Temple and Lehmann bounds for the Deutsch potential in the s wave

In the continuum in three dimensions, H = −½∇² + V(r) in atomic units, with V(r) = −(1 − e^(−5r))/r. Bound the lowest level E with ℓ = 0, using N-term polynomials in r times r e^(−0.8r) or in r² times r e^(−0.25r²) as reduced radial functions. Errors are relative to the binding energy.

Bounds are rounded outwards (lower ones down, upper ones up), and Temple's parameter ρ is rounded down. Errors and the gap come from the printed numbers.

Temple's bound, E ≥ ⟨H⟩ − σ²/(ρ − ⟨H⟩) with σ² = ⟨H²⟩ − ⟨H⟩², follows from (H − E)(H − ρ) ≥ 0. It needs a ρ above ⟨H⟩ and no higher than the rest of this sector's spectrum. Interval arithmetic shows V ≥ −1/r. That Coulomb potential, a constant plus ½[−b/r] with b = 2, adds ½[−b²/(2n + 2)²] to that constant for n nodes. It therefore has its second level at ½[−(2/4)²] ≈ −0.1250, so take ρ = −0.125. For reference, node counting gives −0.4376473 < E < −0.4376472. The tables give the N-term Ritz upper bound, that state's variance and Temple bound, and Lehmann's lower bound. Brackets give errors from the middle of the node count's interval.

For u = r e^(−0.8r), Hu/u = −0.2/r − 0.32 + e^(−5r)/r. ⟨1/r⟩ = 4/5 = 0.8 and ⟨e^(−5r)/r⟩ = 256/5445 ≈ 0.0470156, so ⟨H⟩ ≈ −0.432984. The square is 0.04/r² + 0.128/r + 0.1024 − 0.4e^(−5r)/r² − 0.64e^(−5r)/r + e^(−10r)/r², so ⟨H²⟩ ≈ 0.051200 + 0.102400 + 0.102400 − 0.124121 − 0.030090 + 0.176552 ≈ 0.278341 and σ² ≈ 0.09087. Temple subtracts 0.09087/0.3080 ≈ 0.29503.
With u normalized and ru added, the matrices of 1, H and H² are S ≈ [[1, 1.875], [1.875, 4.6875]], H ≈ [[−0.432984, −0.785753], [−0.785753, −1.36852]] and G ≈ [[0.278341, 0.194605], [0.194605, 1.00154]]. From the unrounded entries, Ritz's equation is λ² + 0.385336λ − 0.0212122 ≈ 0. Lehmann's bound, the best Temple bound in the span, is the root below ρ of det(G − ρH − λ(H − ρS)), here λ² − 5.15857λ − 2.80853 ≈ 0.
N | Ritz | its σ² | its Temple bound | Lehmann
1 | −0.4329 (1.1%) | 0.0909 | −0.729 (67%) | −0.729 (67%)
2 | −0.4341 (0.81%) | 0.122 | −0.829 (89%) | −0.497 (14%)
3 | −0.4354 (0.51%) | 0.08432 | −0.708 (62%) | −0.497 (14%)
4 | −0.4365 (0.26%) | 0.0529 | −0.607 (39%) | −0.458 (4.7%)
6 | −0.43733 (0.072%) | 0.0193 | −0.500 (14%) | −0.4471 (2.2%)
8 | −0.437560 (0.020%) | 0.00653 | −0.459 (4.9%) | −0.4408 (0.72%)
At N = 8 (50 ms), the Ritz state's innermost 1% of probability carries 93% of σ², and its outermost 1% carries under 1%. The node count's ρ = −0.118 would take Lehmann's bound to −0.4399 (0.51%).

For u = r e^(−0.25r²), Hu/u = −1/r + 0.75 − 0.125r² + e^(−5r)/r. ⟨1/r⟩ = √2/√π ≈ 0.7978846, ⟨r²⟩ = 3 and ⟨e^(−5r)/r⟩ ≈ 0.02869151, so ⟨H⟩ ≈ −0.394193. The square is 1/r² − 1.5/r + 0.5625 + 0.25r − 0.1875r² + 0.015625r⁴ − 2e^(−5r)/r² + 1.5e^(−5r)/r − 0.25r e^(−5r) + e^(−10r)/r², so ⟨H²⟩ ≈ 1.000000 − 1.196827 + 0.562500 + 0.398942 − 0.562500 + 0.234375 − 0.307677 + 0.043037 − 0.001369 + 0.079013 ≈ 0.249494 and σ² ≈ 0.09411. Temple subtracts 0.09411/0.2692 ≈ 0.3496.
Adding r²u gives S ≈ [[1, 3], [3, 15]], H ≈ [[−0.394193, −1.21529], [−1.21529, −2.25494]] and G ≈ [[0.249494, 0.673205], [0.673205, 3.294]]. From the unrounded entries, Ritz's equation is λ² + 0.146014λ − 0.0980087 ≈ 0. Lehmann's is λ² − 0.0179539λ − 0.548753 ≈ 0.
N | Ritz | its σ² | its Temple bound | Lehmann
1 | −0.394 (10%) | 0.0941 | −0.744 (70%) | −0.744 (70%)
2 | −0.394 (10%) | 0.0926 | −0.739 (69%) | −0.732 (67%)
3 | −0.425 (2.9%) | 0.0560 | −0.612 (40%) | −0.575 (31%)
4 | −0.426 (2.7%) | 0.0543 | −0.607 (39%) | −0.575 (31%)
6 | −0.4329 (1.1%) | 0.0367 | −0.553 (26%) | −0.525 (20%)
8 | −0.4352 (0.56%) | 0.02633 | −0.521 (19%) | −0.500 (14%)
At N = 8 (1.8 s), the Ritz state's innermost 1% of probability carries 50% of σ², and its outermost 1% carries 3%.

With ρ = −0.125, the tables give at best −0.4408 ≤ E ≤ −0.437560, a gap of 0.74%.